The one-dimensional soft-Coulomb model of [Be–H–He]³⁺

Four electrons on a continuous line repel by w(r) = 1/√(r² + 1), in atomic units. Fixed nuclei of charges 4, 1 and 2 at x = −2.75, −1.25 and 2.75 attract each with v(x) = −4/√((x + 2.75)² + 1) − 1/√((x + 1.25)² + 1) − 2/√((x − 2.75)² + 1). E is the lowest singlet, and E′ the lowest triplet. Nuclear repulsion is not included.

Bounds, including those on v, orbital energies and Onsager's cost, are rounded outwards (lower ones down, upper ones up). Gaps and the percentage recovered come from the printed numbers.

Cutting the line at ±10 with Neumann conditions can only lower E, and v ≥ −0.817 outside. With one, two, three or four electrons out there, their repulsion dropped and the rest bounded as below, the energy is at least −9.690 − 0.817 = −10.507, −7.583 − 2 × 0.817 = −9.217, −4.188 − 3 × 0.817 = −6.639 or −4 × 0.817 = −3.268. So a lower bound for |x| < 10 holds on the whole line, up to −10.507.

At the nuclei, v(−2.75) = −4 − 1/√3.25 − 2/√31.25 = −4.912, v(−1.25) = −4/√3.25 − 1 − 2/√17 = −3.704 and v(2.75) = −4/√31.25 − 1/√17 − 2 = −2.958. Inside the cuts, orbitals 1 to 6 have energies of at least −4.188, −3.074, −2.533, −2.304, −1.867, −1.527. Dropping w gives E ≥ −2 × 4.188 − 2 × 3.074 = −14.524.

Onsager: w is positive definite, so the four electrons with countercharges 1.7, 1 and 0.9 at −2.75, −1.25 and 2.75 have energy ≥ 0, self-terms included. In place of their repulsion, v becomes −2.3/√((x + 2.75)² + 1) − 1.1/√((x − 2.75)² + 1), at a cost of ½(4 + 1.7² + 1² + 0.9²)w(0) + 1.7w(1.5) + 0.9w(4) + 1.53w(5.5) ≤ 5.785. The new levels inside the cuts give E ≥ −2 × 1.939 − 2 × 1.226 − 5.785 = −12.115, recovering 76% of w's effect (about 3.16).

A preliminary trial state gives E ≤ −11.36. Bazley's inequality w ≥ P[P(w + c)⁻¹P]⁻¹P − c holds for any projection P and shift c > 0. If P keeps the orbital products with energy under the cutoff −11.36 + 6c, all others stay at or above −11.36, and a finite matrix gives the bound. Projected singly, the pairs in the orbitals (1,1,2,2), even or odd under exchange, would trade means for harmonic means:
pair | number | ⟨w⟩ | 1/⟨1/(w + 0.1)⟩ − 0.1
(1,1) even | 1 | 0.807 | 0.767
(1,2) odd | 3 | 0.650 − 0.092 ≈ 0.558 | 0.517
(1,2) even | 1 | 0.650 + 0.092 ≈ 0.742 | 0.679
(2,2) even | 1 | 0.630 | 0.536
First order is about −14.524 + 0.807 + 3 × 0.558 + 0.742 + 0.630 ≈ −10.671. The cutoff −10.76 keeps 83 singlets and gives −11.380. The best trial state's main configurations in the first eight orbitals have these uncertified weights.
orbitals | energy | in that matrix's lowest state | in the best trial state
(1,1,2,3) | −2 × 4.188 − 3.074 − 2.533 = −13.983 | 0.7709 | 0.7671
(1,1,2,4) | −2 × 4.188 − 3.074 − 2.304 = −13.754 | 0.1259 | 0.1243
(1,1,2,2) | −2 × 4.188 − 2 × 3.074 = −14.524 | 0.0306 | 0.0306
(1,1,3,3) | −2 × 4.188 − 2 × 2.533 = −13.442 | 0.0221 | 0.0243
(1,1,2,5) | −2 × 4.188 − 3.074 − 1.867 = −13.317 | 0.0127 | 0.0123
(1,2,3,4) | −4.188 − 3.074 − 2.533 − 2.304 = −12.099 | 0.0067 | 0.0076
(1,1,3,6) | −2 × 4.188 − 2.533 − 1.527 = −12.436 | 0.0067 | 0.0072
all others | – | 0.0244 | 0.0266

Rayleigh–Ritz with walls at ±10 gives upper bounds, and gaps are relative to w's effect, 3.16.
c | cutoff | Neumann states | lower | upper | gap | time
0.1 | −10.76 | 83 | −11.380 | −11.361 | 0.60% | 80 ms
0.3 | −9.56 | 219 | −11.3696 | −11.3631 | 0.21% | 0.16 s
0.7 | −7.16 | 1062 | −11.3651 | −11.3637 | 0.044% | 0.98 s
So −11.3651 ≤ E ≤ −11.3637. The trial state has ⟨Σw⟩ ≈ 2.52 and largest natural occupations 1.995, 1.428, 0.570, 0.006, with 1.95, 1.03 and 1.02 electrons nearest to x = −2.75, −1.25 and 2.75.

The same method encloses the other state.
state | bound without w (inside the cuts) | main orbitals and weight | lower | upper | minus E
lowest triplet | −13.983 | (1,1,2,3), 80% | −11.3489 | −11.3474 | [0.0148, 0.0177]

Moving the three nuclei gives:
spacings | nuclear repulsion | that plus E | E′ − E (≥ 0 by Lieb–Mattis)
0.5, 3 | 4w(0.5) + 2w(3) + 8w(3.5) = 6.4079 | [−6.3094, −6.3079] | [0.1955, 0.2003]
1, 3.5 | 4w(1) + 2w(3.5) + 8w(4.5) = 5.1133 | [−6.8542, −6.8514] | [0.0619, 0.0678]
1.5, 4 | 4w(1.5) + 2w(4) + 8w(5.5) = 4.13496 | [−7.2302, −7.2287] | [0.0148, 0.0177]
2, 4.5 | 4w(2) + 2w(4.5) + 8w(6.5) = 3.4392 | [−7.4454, −7.4427] | [0, 0.0071]
3, 5.5 | 4w(3) + 2w(5.5) + 8w(8.5) = 2.5574 | [−7.6237, −7.6171] | [0, 0.0069]
The total falls at each step outwards.